Moment bounds for a dimer of corner-sharing t₂g ions with nine electrons

The cluster has six orbitals and nine electrons, with model parameters in eV:
- ion A: orbitals xz, yz and xy at ε = 0, with yz and xy raised by 0.5; U = 4, J = 0.8
- ion B: orbitals xz, yz and xy at ε = −1, with yz and xy raised by 0.5; U = 4, J = 0.8
Each atom has Σ εᵢnᵢ + U Σ nᵢ↑nᵢ↓, plus Kanamori's (U − 5J/2)nᵢnⱼ − 2J Sᵢ·Sⱼ + J(c†ᵢ↑c†ᵢ↓cⱼ↓cⱼ↑ + h.c.) for each pair of its orbitals. The hopping −t Σσ (c†ᵢσ cⱼσ + h.c.) has t = 0.4 for A(xz)–B(xz) and A(yz)–B(yz).

E(S) is this finite model's lowest energy with total spin S, measured from 35.1 eV, the rounded minimum without hopping. Do high-degree operators on single atoms or bilinears between atoms give the better lower bound?

Bounds are rounded outwards (lower ones down, upper ones up). Gaps and percentages come from the printed numbers, and those marked ≤ are rounded up.

Writing n(s) for n electrons with spin s, the interacting atoms have these lowest energies at and near their fillings:
- A: 3(1/2) at 8.057; 3(3/2) at 5.8; 4(0) at 16.2; 4(1) at 14.6; 5(1/2) at 25.5
- B: 4(0) at 12.2; 4(1) at 10.6; 5(1/2) at 20.5; 6(0) at 32

Without hopping, a lowest state has 4(1) on A and 5(1/2) on B, at 14.6 + 20.5. With it, numerical eigenvectors give E(1/2) ≤ −0.12113 and E(3/2) ≤ −0.14031. For certified lower bounds we minimize ⟨H⟩ over symmetric moments that make ⟨X†Y⟩ positive semidefinite for X and Y in one list for the whole cluster, in a state annihilated by Σnᵢ − 9, by the total Sᶻ − S and S⁺, and by operators that lead to an impossible sector. The list always has 1, c, c† and the bilinears within each atom.

One route adds the bilinears between atoms, which gives the D, Q and G conditions. The other makes each interacting atom's density matrix positive, and adds the spin-½ parts of its cubic operators c†cc and quintic ones c†c†ccc, with adjoints, in which just one orbital, a hopping one, appears an odd number of times. For example, with A's orbitals numbered in order, the commutator of c₁↑ with that atom's energy is 4n₁↓c₁↑ + 1.6n₂↑c₁↑ + 2.4n₂↓c₁↑ − 0.8S⁻₂c₁↓ + 0.8c†₁↓c₂↓c₂↑ + 1.6n₃↑c₁↑ + 2.4n₃↓c₁↑ − 0.8S⁻₃c₁↓ + 0.8c†₁↓c₃↓c₃↑. Spin dressing adds Sᶻc↑ + S⁻c↓, with an ion's spin and another atom's hopping electron.

constraints | moments for each S | seconds | E(1/2) ≥ | E(3/2) ≥ | gap/|E(1/2)|
atomic density matrices | 250, 250 | 0.4 | −0.656 | −0.321 | 442%
those + cubic | 502, 502 | 2.0 | −0.1915 | −0.14032 | 58%
those + cubic + quintic | 3162, 3162 | 164 | −0.1606 | −0.14032 | 33%
DQG | 202, 202 | 0.3 | −0.1590 | −0.14032 | 31%
DQG + atomic density matrices | 322, 322 | 1.2 | −0.1327 | −0.14032 | 9.6%
both routes | 3178, 3178 | 108 | −0.12114 | −0.14032 | ≤0.01%
both + spin dressing | 3480, 3480 | 150 | −0.12114 | −0.14032 | ≤0.01%

For the doublet, which hopping takes down to −0.121 eV, the two routes do about equally well. The trial states put the doublet 19.18 meV above the quartet, and the table proves at least 19.17 meV. These are some uncertified optimal moments for S = 1/2, each rounded on its own, where a hop is Σσ (c†c + h.c.).

mean of | first row | with cubic | DQG | last row | trial state, symmetrized
electrons in A(xz) | 1.944 | 2.000 | 1.999 | 1.999 | 1.999
electrons in A(yz) | 1.056 | 1.147 | 1.093 | 1.017 | 1.017
electrons in A(xy) | 1.000 | 1.000 | 1.091 | 1.000 | 1.000
electrons in B(xz) | 1.973 | 2.000 | 1.999 | 1.999 | 1.999
electrons in B(yz) | 1.027 | 1.604 | 1.304 | 0.987 | 0.987
electrons in B(xy) | 2.000 | 1.250 | 1.514 | 1.998 | 1.998
spin squared on A | 1.947 | 1.807 | 1.712 | 1.956 | 1.956
spin squared on B | 0.750 | 0.932 | 0.921 | 0.725 | 0.725
hop A(xz)–B(xz) | 0.077 | 0.0001 | 0.0004 | 0.002 | 0.002
hop A(yz)–B(yz) | 1.771 | 0.883 | 0.530 | 0.598 | 0.598
spin product of A and B | −0.973 | −0.995 | −0.941 | −0.965 | −0.965

Scaling every hopping changes the comparison as follows.

S | factor | E(S) ≤ | with cubic | gap | DQG | gap
1/2 | 0.25 | −0.0076 | −0.0116 | 53% | −0.0625 | 722%
1/2 | 0.5 | −0.0304 | −0.0485 | 60% | −0.0814 | 168%
1/2 | 2 | −0.4678 | −0.844 | 80% | −0.4934 | 5.5%
1/2 | 4 | −2.2687 | −2.703 | 19% | −2.2870 | 0.81%
3/2 | 0.25 | −0.009901 | −0.009903 | ≤0.03% | −0.009903 | ≤0.03%
3/2 | 0.5 | −0.038516 | −0.038532 | ≤0.05% | −0.038517 | ≤0.01%
3/2 | 2 | −0.5277 | −0.5535 | 4.9% | −0.5339 | 1.2%
3/2 | 4 | −2.03175 | −2.0335 | 0.086% | −2.03216 | 0.020%